Raising a lower bound with batches of operators: 8 electrons in 6 orbitals of carbonyl ylide with its O–C3 bond stretched to 2.00 Å

Carbonyl ylide (C₂H₄O, SMILES C=[O+][CH2-], with its heavy atoms numbered from the left), with its O–C3 bond stretched from 1.29 to 2.00 Å. It lies in the xy plane. Bond lengths in Å: C1–O 1.29. We keep 8 electrons in 6 atom-centred combinations of RHF/6-31G* orbitals, and freeze the other 16. They are 1 = p(O), 2 = sp(O), 3 = pz(C1), 4 = pz(O), 5 = pz(C3), 6 = p(C3).

Let a_p and b_p remove an up and a down electron from orbital p, and E_pq = a_p†a_q + b_p†b_q. Then H = Σ h_pq E_pq + ½ Σ (pq|rs) (E_pq E_rs − δ_qr E_ps) is defined by these rounded integrals, with h_pq = h_qp and (pq|rs) = (qp|rs) = (rs|pq). Any others are set to zero. That can drop small repulsion integrals. With that and the rounding, this H is only a model of the active space. Energies are in millihartree.
h11 = −4265, h22 = −4807, h33 = −2417, h44 = −4307, h55 = −2288, h66 = −2647, h12 = −60, h16 = 62, h26 = 145, h34 = −86, h35 = −8, h45 = 13
(11|11) = 779, (11|22) = 740, (11|33) = 355, (11|44) = 715, (11|55) = 246, (11|66) = 304, (22|22) = 912, (22|33) = 312, (22|44) = 758, (22|55) = 273, (22|66) = 343, (33|33) = 620, (33|44) = 361, (33|55) = 171, (33|66) = 192, (44|44) = 812, (44|55) = 245, (44|66) = 297, (55|55) = 540, (55|66) = 527, (66|66) = 663
(12|12) = 115, (14|14) = 40, (16|16) = 6, (23|23) = 3, (24|24) = 119, (26|26) = 5, (34|34) = 6, (46|46) = 2, (56|56) = 35
(11|12) = −2, (11|16) = 13, (11|26) = −3, (11|34) = −11, (11|35) = 2, (11|45) = −11, (22|12) = 15, (22|16) = 7, (22|26) = 4, (22|34) = −23, (22|35) = 2, (22|45) = −9, (33|12) = 2, (33|26) = −4, (33|34) = −6, (33|35) = 2, (33|45) = −4, (44|12) = 5, (44|16) = 11, (44|34) = −13, (44|35) = 2, (44|45) = −14, (55|12) = 26, (55|16) = −2, (55|26) = 14, (55|35) = 3, (66|12) = 42, (66|16) = −8, (66|26) = 14, (66|34) = −2, (66|35) = 3
(12|16) = −10, (12|45) = 3, (14|24) = −4, (14|56) = −2, (15|24) = 4, (16|26) = 3, (16|45) = −2, (23|24) = −12, (24|46) = −4, (24|56) = −7, (46|56) = 2

E₀ is the lowest energy of this finite-basis H for 8 electrons with total spin 0. ⟨H⟩ is linear in the moments γ_pq = ⟨E_pq⟩ and Γ(pq|rs) = ⟨E_pq E_rs⟩ − δ_qr γ_ps, the spin-free one- and two-electron reduced density matrices (RDMs). As H is real, we can take the state to be real, with γ_pq = γ_qp and Γ(pq|rs) = Γ(rs|pq) = Γ(qp|sr). Minimizing ⟨H⟩ over all values of the moments that meet a chosen set of necessary conditions is a semidefinite program, and gives a lower bound (the variational 2-RDM method, or bootstrap).

Our operators are the excitations E_pq, the triplet excitations M_pq = √6 b_p†a_q, the singlet pairs S_pq = b_q a_p + b_p a_q, the triplet pairs T_pq = √6 a_q a_p, the hole pairs S† and T†, and c_p = √2 a_p and c†. The square roots only clear fractions. Averaging a state over all directions of its spin leaves γ and Γ unchanged, so we always do so, for trial states too. Then γ and Γ determine the averages of our operators' products, through ⟨a_p†a_q⟩ = γ_pq/2, ⟨a_p†b_r†b_s a_q⟩ = [2Γ(pq|rs) + Γ(ps|rq)]/6 and ⟨a_p†a_r†a_s a_q⟩ = [Γ(pq|rs) − Γ(ps|rq)]/6, and the same with a and b exchanged.

The N-representability conditions that we impose are:
- Sum rules, two for the number of electrons and one for the total spin: Σ γ_pp = 8, Σ_r Γ(pq|rr) = 7γ_pq and Σ_r Γ(pr|rq) = −2γ_pq.
- The square O†O has ⟨O†O⟩ ≥ 0 for every real combination O of the operators in a chosen basis, so that their moment matrix ⟨A†B⟩ is positive semidefinite. It has a block for each type of operator, and the constant 1 counts as type E. Complete blocks give the P (S, T), Q (S†, T†) and G (E, M) conditions.

For a cubic operator O, the three-body terms cancel in the anticommutator {O†, O} = O†O + OO†, which we take as its square. So ⟨{O†, O}⟩ ≥ 0 is one more condition on the same moments (Erdahl). Cubic operators in the basis get blocks of their own, with entries ⟨{A†, B}⟩. The blocks Ec and Ma hold the products E_pq c_r (spin 1/2) and M_pq a_r (spin 3/2), and if complete they give the T2 condition. Sc and Ta hold S_pq c_r (spin 1/2) and T_pq a_r (spin 3/2), and give T1. Not all are independent, as S_pq c_r + S_qr c_p + S_rp c_q = 0.

This H is small enough to diagonalize, so we do that first. To make a trial state, we take the main kets of the exact lowest state, and optimize and round their amplitudes. This trial state, which we don't normalize, gives an upper bound. In its kets, pq creates the singlet pair a_p†b_q† + a_q†b_p†, and pp creates a_p†b_p†.
ψ = 500|11 22 34 55⟩ + 467|11 22 44 55⟩ + 194|11 22 33 55⟩ − 186|11 22 35 44⟩ + 163|16 22 35 44⟩ − 141|16 22 44 55⟩ − 132|11 26 44 55⟩ − 117|11 26 34 55⟩ − 116|16 22 34 55⟩ − 90|11 22 34 66⟩ + 86|11 22 33 45⟩ + 78|11 26 35 44⟩ − 73|11 22 44 66⟩ − 57|16 22 33 45⟩ − 39|11 22 33 66⟩ − 36|22 35 44 66⟩ − 34|11 26 33 55⟩ − 34|16 22 33 55⟩ + 31|12 35 44 66⟩ − 29|11 26 33 45⟩ − 24|12 44 55 66⟩ + 23|11 44 55 66⟩ − 19|11 33 44 55⟩ + 19|13 22 44 56⟩ − 17|11 35 44 66⟩ + 17|22 44 55 66⟩ + 16|11 34 55 66⟩ − 16|12 34 55 66⟩ − 11|16 22 33 44⟩ + 10|11 22 33 44⟩ + 10|22 34 55 66⟩ − 9|11 24 36 55⟩ − 9|12 33 45 66⟩ + 9|22 33 45 66⟩ − 8|14 22 33 56⟩ + 6|11 33 44 66⟩ − 5|11 26 33 44⟩ + 5|11 33 45 66⟩ + 4|11 33 55 66⟩ − 4|12 33 55 66⟩ − 4|14 22 36 55⟩ − 4|15 23 44 66⟩ + 4|16 33 44 55⟩ − 3|11 24 33 56⟩
Its energy is U ≈ −17440.283. The orbitals hold 1.82, 1.89, 0.81, 1.38, 1.77 and 0.32 electrons, each rounded separately. By the gap we mean U minus the lower bound, and by a gain or loss a rise or fall of the lower bound. We also use E₀ to judge our progress and decide when to stop.

We start with every linear and quadratic operator in the basis. The bound is then −17448.14.

For a large molecule, one solve for each operator is too slow, so here we add batches of up to 7. A candidate is an operator or small group that would give its block a negative eigenvalue at the minimizer, and its square is that of the lowest eigenvector. In each round we shortlist up to 80 candidates, by cheap estimates that use ψ. Choices are made before rounding, and ties or very near ties are broken arbitrarily. Gains, losses and computed bounds follow from the rounded gaps, so a very small gain or loss shows as zero. Moments, matrix entries, weights and other diagnostics are each rounded from unrounded values, so they can disagree in the last digits, or show as zero when small. Numbers are computed in floating point unless they are called proved. Proved bounds are rounded outwards, and the windows between them come from the printed numbers. By the minimizer we mean the optimal moments, taken near their analytic centre if they aren't unique.

If a square averages to −v at the minimizer, forcing it up to zero should raise the bound by about kv²/2, where k is its stiffness. A new operator often gains more than that, since it allows other squares too. One extra solve gives the stiffness of every square: 1/k = gᵀ(∇²Φ)⁻¹g, where g is the gradient of that average with respect to the independent moments, and Φ = −μ Σ log det is the interior-point solver's barrier, summed over the blocks and scalar inequalities, at the central path's point with μ = gap/200.

Candidates can overlap, if they push the minimizer the same way. With C_ij = g_iᵀ(∇²Φ)⁻¹g_j, the overlap of two is C_ij/√(C_ii C_jj), and a batch's joint estimate is the maximum of w·v − wᵀCw/2 over weights w ≥ 0. We fill batches in several ways: by violation per operator, by estimate per operator, by whatever adds most to the joint estimate per operator, and by estimate within each of the two most promising blocks, if that gives a full batch that is new. To offset the factors √6, we divide the violations in blocks Ma and Ta by 1.5 before comparing them. We then solve again for each batch and keep the best. The gains of single candidates and pairs are shown only for comparison, and the pairs are mostly those with the lowest and highest overlaps.

The dual solution is a certificate: it writes ⟨H⟩ as the bound plus nonnegative terms, such as weighted squares. A term's slack is its value in ψ, so the slacks add up to the gap and show where the bound, or ψ, falls short. In a tight certificate, an operator's square can therefore have a large weight only if the operator nearly annihilates ψ. A certificate's split into squares isn't unique, so squares that we quote in different places can come from different splits.

Round 1. The gap is 7.86.
Slack in each block or other part of the certificate, leaving out any that rounds to zero: E 2.6, M 0.6, S 1.3, S† 1.8, T† 1.6.
Terms with most slack, taking at most one from each block: the square of E66 + 0.75 E55 − 0.59 E11 − 0.58 E33 + … with weight 113 has 1.6; the square of T46† − 0.72 T23† + 0.59 T24† + 0.59 T14† + … with weight 16 has 1.2.
The off-diagonal moments that lower the minimizer's energy most, relative to ψ, are Γ(24|42) = −1.339 (−1.305 in ψ; coefficient 119 in ⟨H⟩, counting every term with this moment), γ16 = −0.497 (−0.473 in ψ; coefficient 124 in ⟨H⟩) and Γ(56|65) = −0.29 (−0.24 in ψ; coefficient 35 in ⟨H⟩).
The candidates in any of the batches:
add | lowest eigenvector of the enlarged matrix | eigenvalue −v | eigenvector's square in ψ | k | kv²/2 | gain
M31a5, M32a5, M35a6, M45a6 | 0.8 M35a6 − 0.4 M45a6 − 0.3 M31a5 − 0.3 M32a5 | −0.10 | 0.033 | 400 | 2.0 | 2.12
M53a4 | M53a4 | −0.017 | 0.0049 | 340 | 0.05 | 0.08
S33c4, S44c3 | 0.9 S33c4 + 0.4 S44c3 | −0.059 | 0.011 | 470 | 0.82 | 0.94
S33c5, S35c4 | 0.9 S33c5 + 0.5 S35c4 | −0.0094 | 0.090 | 120 | 0.01 | 0.01
S55c1, S55c2, S55c6 | 0.9 S55c6 + 0.2 S55c1 + 0.2 S55c2 | −0.12 | 0.029 | 180 | 1.3 | 1.85
Some pairs of them:
one | other | overlap | gain from both
M31a5, M32a5, M35a6, M45a6 | M53a4 | 0.26 | 2.12
M31a5, M32a5, M35a6, M45a6 | S55c1, S55c2, S55c6 | 0.84 | 2.20
M53a4 | S33c4, S44c3 | 0.62 | 0.94
M53a4 | S33c5, S35c4 | −0.17 | 0.09
The batches:
filled by | candidates | sum of estimates | joint estimate | gain
most violated | S55c1, S55c2, S55c6; S33c4, S44c3; M53a4 | 2.17 | 1.5 | 1.93
highest estimates | S55c1, S55c2, S55c6; M31a5, M32a5, M35a6, M45a6 | 3.3 | 1.9 | 2.20
best joint estimate | S55c1, S55c2, S55c6; M31a5, M32a5, M35a6, M45a6 | 3.3 | 1.9 | 2.20
block Sc only | S55c1, S55c2, S55c6; S33c4, S44c3; S33c5, S35c4 | 2.13 | 1.5 | 2.18
We keep M31a5, M32a5, M35a6, M45a6, S55c1, S55c2 and S55c6. To see why M35a6 and M32a5 go together, note that M35a6|11 26 44 55⟩ = −M32a5|11 22 44 55⟩. These kets have amplitudes −132 and 467 in ψ, so they cancel in M35a6 − 0.28 M32a5. Its square averages to 0.26 in ψ, against 0.40 for M35a6 alone. The new certificate has M32a5 in the square of M35a6 − 0.49 M45a6 − 0.34 M31a5 − 0.32 M32a5, with weight 20, and its cross terms with M32a5 supply 13 of the coefficient 28 of Γ(26|55) in ⟨H⟩.

Round 2. The gap is 5.66.
The candidates in any of the batches:
add | eigenvector | −v | in ψ | k | kv²/2 | gain
M11a6 | 0.7 M35a6 − 0.4 M11a6 − 0.4 M45a6 − 0.3 M31a5 + … | −0.0064 | 0.031 | 830 | 0.02 | 0.03
M33a6 | 0.9 M35a6 − 0.3 M31a5 − 0.3 M45a6 − 0.08 M33a6 + … | −0.0045 | 0.028 | 7000 | 0.07 | 0.10
M34a6 | 0.8 M35a6 − 0.3 M45a6 − 0.3 M31a5 + 0.2 M34a6 + … | −0.011 | 0.022 | 5800 | 0.35 | 0.37
M41a5 | 0.9 M35a6 − 0.3 M45a6 − 0.3 M32a5 + 0.3 M41a5 + … | −0.024 | 0.019 | 2500 | 0.72 | 0.94
M42a5 | 0.9 M35a6 − 0.4 M45a6 − 0.3 M31a5 + 0.2 M42a5 + … | −0.012 | 0.023 | 8700 | 0.63 | 0.46
M51a3 | 0.8 M35a6 − 0.4 M45a6 − 0.3 M31a5 − 0.1 M51a3 + … | −0.0034 | 0.031 | 11000 | 0.06 | 0.07
M52a5 | 0.8 M35a6 − 0.4 M45a6 − 0.3 M31a5 − 0.1 M52a5 + … | −0.0028 | 0.030 | 15000 | 0.06 | 0.07
M53a6 | 0.8 M35a6 − 0.4 M45a6 − 0.3 M31a5 + 0.05 M53a6 + … | −0.0068 | 0.032 | 3000 | 0.07 | 0.11
S11c6 | 0.9 S55c6 + 0.2 S55c1 + 0.2 S55c2 − 0.1 S11c6 | −0.0060 | 0.026 | 3200 | 0.06 | 0.08
S16c3, S33c5, S34c5, S35c4 | 0.9 S33c5 + 0.3 S35c4 − 0.2 S34c5 + 0.1 S16c3 | −0.059 | 0.062 | 91 | 0.16 | 0.13
S33c5, S34c5, S35c4 | 0.9 S33c5 + 0.3 S35c4 − 0.2 S34c5 | −0.049 | 0.075 | 86 | 0.10 | 0.08
S33c6 | 0.9 S55c6 + 0.2 S55c1 + 0.2 S55c2 − 0.08 S33c6 | −0.012 | 0.028 | 980 | 0.07 | 0.10
S45c6 | 0.9 S55c6 + 0.2 S55c1 + 0.2 S55c2 + 0.1 S45c6 | −0.0083 | 0.023 | 2200 | 0.08 | 0.10
S66c1 | 0.8 S55c6 − 0.5 S66c1 + 0.2 S55c2 + 0.1 S55c1 | −0.017 | 0.026 | 260 | 0.04 | 0.08
Some pairs of them:
one | other | overlap | gain from both
M11a6 | M33a6 | −0.24 | 0.16
M42a5 | M51a3 | 0.26 | 0.55
M51a3 | M53a6 | 0.95 | 0.11
M53a6 | S33c6 | 0.84 | 0.15
The batches:
filled by | candidates | sum of estimates | joint estimate | gain
most violated | S66c1; S33c5, S34c5, S35c4; M41a5; S33c6; S45c6 | 1.01 | 0.85 | 1.02
highest estimates | M41a5; M42a5; M34a6; S45c6; M33a6; M53a6; S33c6 | 1.99 | 1.2 | 1.56
best joint estimate | M41a5; M42a5; S66c1; M34a6; M11a6; M33a6; S45c6 | 1.91 | 1.3 | 1.53
block Ma only | M41a5; M42a5; M34a6; M33a6; M53a6; M51a3; M52a5 | 1.96 | 1.2 | 1.58
block Sc only | S45c6; S33c6; S11c6; S16c3, S33c5, S34c5, S35c4 | 0.37 | 0.26 | 0.40
We keep M33a6, M34a6, M41a5, M42a5, M51a3, M52a5 and M53a6.

Round 3. The gap is 4.08.
Slack by part: E 1.67, M 0.40, S 0.10, S† 0.79, T† 0.59, Ma 0.53.
Off the diagonal, the energy is lowered most by γ16 = −0.484 (−0.473 in ψ; coefficient 124 in ⟨H⟩), Γ(56|65) = −0.271 (−0.238 in ψ; coefficient 35 in ⟨H⟩), Γ(24|42) = −1.315 (−1.305 in ψ; coefficient 119 in ⟨H⟩) and Γ(12|66) = −0.148 (−0.140 in ψ; coefficient 84 in ⟨H⟩).
The candidates in any of the batches:
add | eigenvector | −v | in ψ | k | kv²/2 | gain
M11a6, M61a6 | 0.7 M35a6 − 0.6 M11a6 − 0.3 M45a6 + 0.2 M41a5 + … | −0.016 | 0.0093 | 510 | 0.07 | 0.14
M14a5 | 0.9 M35a6 − 0.3 M45a6 + 0.2 M41a5 − 0.09 M14a5 + … | −0.0029 | 0.010 | 6700 | 0.03 | 0.07
M31a3 | 0.9 M35a6 − 0.2 M45a6 − 0.2 M32a5 − 0.07 M31a3 + … | −0.0024 | 0.0084 | 18000 | 0.05 | 0.10
M31a4 | 0.9 M35a6 − 0.2 M45a6 + 0.2 M42a5 + 0.06 M31a4 + … | −0.0021 | 0.010 | 27000 | 0.06 | 0.10
M32a4 | 0.9 M35a6 + 0.3 M41a5 − 0.2 M45a6 + 0.05 M32a4 + … | −0.0012 | 0.010 | 29000 | 0.02 | 0.05
M41a4 | 0.9 M35a6 − 0.2 M45a6 + 0.2 M41a5 − 0.04 M41a4 + … | −0.00075 | 0.0090 | 70000 | 0.02 | 0.04
M42a3 | 0.9 M35a6 + 0.2 M41a5 − 0.2 M45a6 − 0.1 M42a3 + … | −0.0010 | 0.0094 | 31000 | 0.02 | 0.04
M43a6 | 0.8 M35a6 − 0.3 M45a6 + 0.3 M43a6 + 0.2 M34a6 + … | −0.0044 | 0.012 | 980 | 0.01 | 0.03
M51a5 | 0.9 M35a6 + 0.3 M51a5 + 0.2 M41a5 − 0.2 M31a5 + … | −0.0093 | 0.0065 | 2000 | 0.09 | 0.19
M61a6 | 0.9 M35a6 − 0.2 M45a6 + 0.2 M41a5 + 0.09 M61a6 + … | −0.0024 | 0.010 | 21000 | 0.06 | 0.10
S33c5, S34c5, S66c3, S66c5 | 0.8 S33c5 − 0.5 S66c5 − 0.3 S34c5 + 0.2 S66c3 | −0.032 | 0.074 | 120 | 0.06 | 0.06
S66c1, S66c2 | 0.6 S66c1 − 0.6 S55c6 + 0.4 S66c2 − 0.08 S55c2 + … | −0.029 | 0.014 | 140 | 0.06 | 0.08
Some pairs of them:
one | other | overlap | gain from both
M14a5 | M61a6 | −0.02 | 0.17
M31a4 | M41a4 | 0.73 | 0.13
M32a4 | M42a3 | 0.73 | 0.05
M43a6 | M51a5 | −0.49 | 0.32
The batches:
filled by | candidates | sum of estimates | joint estimate | gain
most violated | S66c1, S66c2; S33c5, S34c5, S66c3, S66c5; M51a5 | 0.21 | 0.23 | 0.39
highest estimates | M51a5; M61a6; M31a4; M31a3; S66c1, S66c2; M14a5 | 0.35 | 0.22 | 0.54
best joint estimate | M51a5; M43a6; M11a6, M61a6; M42a3; S66c1, S66c2 | 0.25 | 0.40 | 0.65
block Ma only | M51a5; M61a6; M31a4; M31a3; M14a5; M32a4; M41a4 | 0.33 | 0.18 | 0.81
We keep M14a5, M31a3, M31a4, M32a4, M41a4, M51a5 and M61a6. The new certificate has M31a3 in the square of M35a6 − 0.33 M31a3 − 0.29 M51a5 − 0.24 M41a4 + …, with weight 20.

Round 4. The gap is 3.27.
Terms with most slack: the square of E66 + 0.79 E55 − 0.62 E44 − 0.61 E26 + … with weight 115 has 0.8; the square of M35a6 − 0.21 M45a6 + 0.21 M41a5 − 0.19 M31a5 + … with weight 54 has 0.34.
The candidates in any of the batches:
add | eigenvector | −v | in ψ | k | kv²/2 | gain
M11a6 | 0.6 M11a6 − 0.5 M35a6 + 0.3 M34a6 − 0.3 M41a5 + … | −0.012 | 0.010 | 800 | 0.06 | 0.08
M13a4, M41a3, M54a6, M63a5 | 0.5 M13a4 + 0.5 M41a3 + 0.4 M54a6 − 0.3 M63a5 + … | −0.026 | 0.015 | 250 | 0.08 | 0.17
M21a6 | 0.6 M21a6 + 0.5 M34a6 − 0.4 M35a6 − 0.3 M41a5 + … | −0.0044 | 0.0092 | 2000 | 0.02 | 0.03
M32a3 | 0.7 M34a6 − 0.4 M31a5 − 0.3 M41a5 − 0.2 M32a3 + … | −0.0032 | 0.012 | 5800 | 0.03 | 0.06
M42a4 | 0.8 M34a6 − 0.3 M31a5 − 0.3 M41a5 + 0.2 M42a4 + … | −0.0038 | 0.013 | 6200 | 0.04 | 0.06
M43a6 | 0.6 M35a6 + 0.5 M34a6 + 0.3 M43a6 − 0.3 M31a5 + … | −0.0086 | 0.0091 | 2500 | 0.09 | 0.18
M44a6 | 0.7 M35a6 + 0.4 M41a5 − 0.3 M34a6 − 0.3 M44a6 + … | −0.0041 | 0.0059 | 4000 | 0.03 | 0.08
M55a6 | 0.6 M35a6 + 0.4 M41a5 − 0.4 M34a6 + 0.3 M55a6 + … | −0.010 | 0.0089 | 2300 | 0.12 | 0.18
M63a4 | 0.7 M34a6 − 0.3 M41a5 − 0.3 M31a5 − 0.2 M63a4 + … | −0.0049 | 0.012 | 3700 | 0.04 | 0.07
S66c1, S66c2 | 0.6 S55c6 − 0.6 S66c1 − 0.4 S66c2 + 0.08 S55c2 + … | −0.023 | 0.014 | 130 | 0.03 | 0.04
Some pairs of them:
one | other | overlap | gain from both
M11a6 | M44a6 | −0.22 | 0.20
M11a6 | M55a6 | 0.64 | 0.20
M32a3 | M42a4 | 0.85 | 0.08
M55a6 | M63a4 | 0.06 | 0.22
The batches:
filled by | candidates | sum of estimates | joint estimate | gain
most violated | S66c1, S66c2; M11a6; M55a6; M43a6; M63a4; M21a6 | 0.36 | 0.23 | 0.47
highest estimates | M55a6; M43a6; M11a6; M42a4; M63a4; M44a6; M32a3 | 0.41 | 0.21 | 0.51
best joint estimate | M55a6; M43a6; M11a6; M13a4, M41a3, M54a6, M63a5 | 0.35 | 0.26 | 0.65
We keep M11a6, M13a4, M41a3, M43a6, M54a6, M55a6 and M63a5.

Round 5. The gap is 2.617.
The candidates in any of the batches:
add | eigenvector | −v | in ψ | k | kv²/2 | gain
M13a5 | 0.5 M43a6 + 0.5 M34a6 − 0.5 M13a5 − 0.3 M35a6 + … | −0.0082 | 0.0061 | 1300 | 0.044 | 0.076
M21a6 | 0.6 M21a6 + 0.5 M34a6 + 0.3 M11a6 − 0.3 M35a6 + … | −0.0034 | 0.0041 | 2500 | 0.014 | 0.017
M22a6 | 0.6 M22a6 + 0.6 M11a6 + 0.5 M34a6 + 0.2 M43a6 + … | −0.0026 | 0.0024 | 9100 | 0.031 | 0.045
M44a6 | 0.5 M33a6 + 0.5 M44a6 − 0.4 M34a6 + 0.4 M55a6 + … | −0.0023 | 0.0030 | 9300 | 0.025 | 0.045
M52a3 | 0.4 M34a6 − 0.4 M13a4 + 0.4 M51a5 + 0.2 M52a3 + … | −0.0014 | 0.0051 | 14000 | 0.014 | 0.041
M62a6 | 0.7 M11a6 + 0.3 M62a6 − 0.3 M51a5 + 0.3 M13a4 + … | −0.0024 | 0.0047 | 6900 | 0.020 | 0.036
M63a4 | 0.7 M63a4 + 0.5 M51a3 − 0.2 M13a4 − 0.2 M54a6 + … | −0.019 | 0.015 | 400 | 0.072 | 0.111
M64a5 | 0.6 M35a6 + 0.4 M34a6 − 0.3 M31a5 + 0.1 M64a5 + … | −0.0049 | 0.011 | 2300 | 0.028 | 0.082
S45c6, S66c1, S66c2 | 0.6 S66c1 − 0.6 S55c6 + 0.5 S66c2 − 0.1 S45c6 + … | −0.0094 | 0.011 | 200 | 0.009 | 0.010
S66c1, S66c2 | 0.6 S66c1 − 0.6 S55c6 + 0.5 S66c2 − 0.06 S55c2 + … | −0.0054 | 0.013 | 190 | 0.003 | 0.003
Some pairs of them:
one | other | overlap | gain from both
M13a5 | S66c1, S66c2 | −0.19 | 0.089
M21a6 | M22a6 | 0.59 | 0.074
M22a6 | M44a6 | 0.86 | 0.045
M52a3 | M63a4 | 0.04 | 0.177
The batches:
filled by | candidates | sum of estimates | joint estimate | gain
most violated | M63a4; M13a5; M64a5; S45c6, S66c1, S66c2; M21a6 | 0.167 | 0.12 | 0.277
highest estimates | M63a4; M13a5; M22a6; M64a5; M44a6; M62a6; M21a6 | 0.234 | 0.12 | 0.334
best joint estimate | M63a4; M22a6; M52a3; M13a5; M64a5; S66c1, S66c2 | 0.192 | 0.14 | 0.374
We keep M13a5, M22a6, M52a3, M63a4, M64a5, S66c1 and S66c2.

Round 6. The gap is 2.243.
Slack by part: E 1.06, M 0.10, S 0.05, S† 0.33, T† 0.23, Ma 0.44, Sc 0.03.
Terms with most slack: the square of E66 + 0.8 E55 − 0.61 E26 − 0.6 E44 + … with weight 114 has 0.7; the square of M35a6 − 0.26 M31a5 − 0.25 M45a6 + 0.23 M41a5 + … with weight 55 has 0.25; the square of S22† + 0.66 S11† + 0.42 S12† − 0.3 S16† + … with weight 99 has 0.20.
The candidates in any of the batches:
add | eigenvector | −v | in ψ | k | kv²/2 | gain
M12a6 | 0.7 M11a6 + 0.4 M12a6 − 0.4 M35a6 + 0.3 M22a6 + … | −0.00085 | 0.0026 | 7800 | 0.003 | 0.007
M21a6 | 0.5 M21a6 + 0.4 M11a6 + 0.4 M51a5 + 0.4 M22a6 + … | −0.0016 | 0.0016 | 13000 | 0.017 | 0.034
M23a4 | 0.7 M23a4 − 0.3 M34a6 − 0.3 M63a5 − 0.3 M22a6 + … | −0.0019 | 0.0032 | 3800 | 0.007 | 0.015
M23a5 | 0.5 M63a4 + 0.5 M51a3 − 0.3 M13a5 − 0.2 M23a5 + … | −0.0016 | 0.0058 | 4100 | 0.005 | 0.015
M42a3 | 0.5 M22a6 + 0.4 M11a6 − 0.3 M13a4 − 0.3 M42a3 + … | −0.0013 | 0.0041 | 9600 | 0.008 | 0.018
M51a4 | 0.5 M63a4 − 0.4 M34a6 − 0.3 M13a4 + 0.2 M51a4 + … | −0.0033 | 0.011 | 2500 | 0.014 | 0.039
M52a4 | 0.4 M35a6 + 0.4 M51a5 − 0.4 M34a6 + 0.09 M52a4 + … | −0.00073 | 0.0052 | 18000 | 0.005 | 0.021
M62a6 | 0.8 M22a6 − 0.3 M62a6 − 0.3 M61a6 + 0.2 M51a5 + … | −0.0026 | 0.0018 | 8600 | 0.029 | 0.056
S11c6, S12c6, S22c6 | 0.7 S66c2 + 0.6 S66c1 − 0.2 S55c6 − 0.2 S12c6 + … | −0.0060 | 0.0053 | 1000 | 0.018 | 0.025
S22c3, S33c4, S33c5, S44c3 | 0.9 S33c4 + 0.3 S44c3 − 0.1 S33c5 + 0.04 S22c3 | −0.010 | 0.0023 | 1000 | 0.050 | 0.045
S22c6, S26c1 | 0.8 S66c1 − 0.5 S55c6 + 0.4 S66c2 + 0.1 S26c1 + … | −0.0050 | 0.0092 | 930 | 0.012 | 0.016
Some pairs of them:
one | other | overlap | gain from both
M12a6 | S22c6, S26c1 | −0.12 | 0.024
M21a6 | M62a6 | 0.49 | 0.065
M23a4 | M42a3 | 0.05 | 0.049
M51a4 | M52a4 | 0.52 | 0.057
The batches:
filled by | candidates | sum of estimates | joint estimate | gain
most violated | S22c3, S33c4, S33c5, S44c3; S22c6, S26c1; M51a4 | 0.076 | 0.065 | 0.085
highest estimates | M62a6; M21a6; M51a4; S22c3, S33c4, S33c5, S44c3 | 0.110 | 0.088 | 0.136
best joint estimate | M62a6; M51a4; S22c3, S33c4, S33c5, S44c3; M12a6 | 0.096 | 0.092 | 0.153
block Sc only | S22c3, S33c4, S33c5, S44c3; S11c6, S12c6, S22c6 | 0.068 | 0.064 | 0.065
block Ma only | M62a6; M21a6; M51a4; M42a3; M23a4; M23a5; M52a4 | 0.085 | 0.051 | 0.200
We keep M21a6, M23a4, M23a5, M42a3, M51a4, M52a4 and M62a6.

Round 7. The gap is 2.043.
The candidates in any of the batches:
add | eigenvector | −v | in ψ | k | kv²/2 | gain
M12a6 | 0.6 M12a6 + 0.4 M11a6 − 0.3 M35a6 − 0.2 M61a6 + … | −0.0013 | 0.0031 | 6800 | 0.006 | 0.016
M24a5 | 0.7 M23a4 − 0.3 M22a6 − 0.3 M13a4 − 0.3 M24a5 + … | −0.0017 | 0.0031 | 12000 | 0.017 | 0.049
M32a3 | 0.5 M22a6 − 0.4 M34a6 + 0.4 M42a3 + 0.2 M32a3 + … | −0.0013 | 0.0020 | 12000 | 0.010 | 0.029
M42a4 | 0.5 M22a6 − 0.4 M34a6 + 0.4 M42a3 − 0.2 M42a4 + … | −0.0014 | 0.0018 | 16000 | 0.016 | 0.030
S11c6, S12c6, S22c6 | 0.7 S66c2 + 0.6 S66c1 − 0.2 S55c6 − 0.2 S12c6 + … | −0.0056 | 0.0054 | 980 | 0.015 | 0.022
S22c3, S33c4, S34c5, S44c3 | S33c4 + 0.3 S44c3 − 0.06 S34c5 + 0.03 S22c3 | −0.0078 | 0.0027 | 970 | 0.030 | 0.031
Some pairs of them:
one | other | overlap | gain from both
M12a6 | M24a5 | 0.23 | 0.066
M12a6 | S11c6, S12c6, S22c6 | 0.00 | 0.038
M32a3 | M42a4 | 0.79 | 0.040
M32a3 | S22c3, S33c4, S34c5, S44c3 | −0.11 | 0.067
The batches:
filled by | candidates | sum of estimates | joint estimate | gain
most violated | S22c3, S33c4, S34c5, S44c3; S11c6, S12c6, S22c6 | 0.045 | 0.046 | 0.056
highest estimates | M24a5; M42a4; M32a3; S22c3, S33c4, S34c5, S44c3 | 0.073 | 0.062 | 0.118
best joint estimate | M24a5; M42a4; S22c3, S33c4, S34c5, S44c3; M12a6 | 0.069 | 0.065 | 0.135
We keep M12a6, M24a5, M42a4, S22c3, S33c4, S34c5 and S44c3. Note that M42a3|11 22 33 55⟩ = M42a4|11 22 34 55⟩. These kets have amplitudes 194 and 500 in ψ, so they cancel in M42a3 − 0.39 M42a4. Its square averages to 0.30 in ψ, against 0.42 for M42a3 alone. The new certificate has M42a4 in the square of M42a3 − 0.77 M23a4 + 0.75 M12a6 − 0.61 M42a4 + …, with weight 8.6.

With 49 operators added, the bound is −17442.191 and the gap is 1.908. We stop here, because none of the batches that we try next would close even a twentieth of the gap.

To judge what completing one block would gain, we can add up kv²/2 over the negative eigenvectors that it would have at the last minimizer:
block | lowest eigenvalue | Σ kv²/2 | gain
Ec | −0.018 | 2.3 | 1.577
Ma | −0.018 | 0.29 | 0.436
Sc | −0.033 | 0.31 | 0.391
Ta | 0.0001 | 0 | 0.000
Completing every cubic block would leave a gap of 0.265.

The sum-of-squares certificate for the conditions that we chose, rounded to rational numbers and verified in exact arithmetic, proves E₀ ≥ −17442.192. These are some of its main squares:
weight | operator | slack
54 | M35a6 − 0.25 M31a5 + 0.23 M41a5 − 0.21 M45a6 + … | 0.26
31 | M22a6 − 0.7 M23a4 + 0.38 M11a6 + 0.33 M34a6 + … | 0.05
12 | M23a4 − 0.62 M12a6 − 0.44 M13a4 − 0.27 M23a5 + … | 0.03
7.6 | M51a5 + 0.82 M41a4 + 0.62 M34a6 + 0.62 M31a3 + … | 0.04
4.4 | M34a6 − 0.84 M42a3 + 0.69 M11a6 + 0.45 M42a4 + … | 0.05
1.9 | M13a4 − 0.98 M51a3 − 0.78 M63a4 − 0.57 M52a3 + … | 0.04
Note that M35a6|16 22 44 55⟩ = −M31a5|11 22 44 55⟩. These kets have amplitudes −141 and 467 in ψ, so they cancel in M35a6 − 0.3 M31a5. Its square averages to 0.27 in ψ, against 0.40 for M35a6 alone.
Note that M23a4|11 26 35 44⟩ = M13a4|16 22 35 44⟩. These kets have amplitudes 78 and 163 in ψ, so they cancel in M23a4 − 0.48 M13a4. Its square averages to 0.0036 in ψ, against 0.044 for M23a4 alone.
Note that M41a4|11 22 34 55⟩ = −M31a3|11 22 34 55⟩. So this ket of ψ is annihilated by M41a4 + M31a3. Its square averages to 0.60 in ψ, against 1.6 for M41a4 alone.

With the trial state, we have proved −17442.192 ≤ E₀ ≤ −17440.283, a window of 1.909. Our earlier diagonalization gave E₀ ≈ −17440.404, so the lower bound is off by 1.788 and the upper by 0.121.